Sums of squares for the XZ chain with second-neighbour bonds

Each site n ∈ ℤ has a spin ½, with Pauli matrices Xₙ, Yₙ, Zₙ, and

H = Σₙ [−XₙXₙ₊₁ − 0.5 ZₙZₙ₊₁ + 0.75 (XₙXₙ₊₂ + ZₙZₙ₊₂)].

Bound the ground-state energy per site, e, by writing H as a constant plus squares.

Bounds are rounded outwards (lower ones down, upper ones up), but values after ≈ are rounded to the nearest. Gaps come from the printed numbers.

Term by term, e ≥ −3. Anticommuting terms do better: (−0.5Z₁Z₂ + 0.75X₁X₃)² = 0.8125 and (−X₁X₂ + 0.75Z₁Z₃)² = 1.5625, so e ≥ −√0.8125 − 1.25 ≥ −2.152.

A square A†A has a nonnegative mean, and a Pauli string's lies in [−1, 1]. Write ≃ for equality once summed over translates.
A = 7 − 2Z₂Z₃ − 4X₃X₄ + 5Z₁Z₃ + 5X₃X₅ has A†A = 119 − 20Z₁Z₂ − 28Z₂Z₃ − 56X₃X₄ − 40X₄X₅ + 70Z₁Z₃ + 70X₃X₅ ≃ 119 − 96X₁X₂ − 48Z₁Z₂ + 70X₁X₃ + 70Z₁Z₃.
The summand of H is then ≃ (1/96) A†A − 119/96 + (1/48) X₁X₃ + (1/48) Z₁Z₃, so e ≥ −119/96 − 1/48 − 1/48 = −41/32 ≈ −1.2813.

A better choice:
B = 12 − 4X₂X₃ − 4Z₃Z₄ + 6X₁X₃ + 2Y₁Y₃ + 9Z₃Z₅ has B†B = 297 − 48X₁X₂ − 96X₂X₃ − 96Z₃Z₄ − 72Z₄Z₅ + 144X₁X₃ + 48Y₁Y₃ − 24Z₁Z₃ + 216Z₃Z₅ ≃ 297 − 144X₁X₂ − 168Z₁Z₂ + 144X₁X₃ + 48Y₁Y₃ + 192Z₁Z₃.
C = 2 − 2X₁X₂ − 2X₂X₃ + 2X₁X₃ − Y₁Y₃ + Z₁Z₃ has C†C = 18 − 16X₁X₂ − 16X₂X₃ + 18X₁X₃ − 8Y₁Y₃ + 8Z₁Z₃ ≃ 18 − 32X₁X₂ + 18X₁X₃ − 8Y₁Y₃ + 8Z₁Z₃.
The summand of H is then ≃ (1/336) B†B + (1/56) C†C − 135/112 + (1/28) Z₁Z₃, so e ≥ −135/112 − 1/28 = −139/112 ≈ −1.2411.

Matrix-product states of bond dimension χ give e ≤ −0.934 (χ = 2), −1.010 (χ = 4), −1.021 (χ = 8), −1.025 (χ = 16) and −1.026 (χ = 32). From its unrounded means, the best has ⟨B†B⟩ = 53.3 and ⟨C†C⟩ = 2.33. With their weights these contribute 0.159 + 0.042 = 0.201 to its excess of about 0.215 over −139/112, and the leftover strings the rest. The best product state found has −0.847, which puts the correlation energy at about 0.179. Gaps to −1.026 below are fractions of that.

A semidefinite program finds the best squares built from all strings, of limited length, in a window of sites, with leftover terms of H bounded by their size:

most factors | most sites spanned | window | strings | e ≥ | gap | time
1 | 1 | 4 | 13 | −1.709 | 382% | 0.01 s
1 | 1 | 12 | 37 | −1.709 | 382% | 0.01 s
2 | 2 | 4 | 40 | −1.50001 | 265% | 0.02 s
2 | 2 | 10 | 112 | −1.50001 | 265% | 0.04 s
2 | 3 | 6 | 100 | −1.183 | 88% | 0.04 s
3 | 3 | 4 | 112 | −1.50001 | 265% | 0.03 s
3 | 3 | 6 | 208 | −1.137 | 62% | 0.1 s
2 | 3 | 10 | 184 | −1.155 | 72% | 0.2 s
3 | 3 | 8 | 304 | −1.110 | 47% | 0.6 s
3 | 3 | 12 | 496 | −1.096 | 39% | 5 s
3 | 4 | 6 | 397 | −1.121 | 53% | 0.6 s
4 | 4 | 6 | 640 | −1.121 | 53% | 2 s

So −1.096 ≤ e ≤ −1.026. The lower bound comes from the row (3, 3, 12), by a separate certificate that is not printed.

uncertified mean | best row's optimum | trial state
XₙXₙ₊₁ | 0.140 | 0.149
ZₙZₙ₊₁ | 0.079 | 0.103
XₙXₙ₊₂ | −0.552 | −0.499
ZₙZₙ₊₂ | −0.669 | −0.603
YₙYₙ₊₂ | −0.427 | −0.362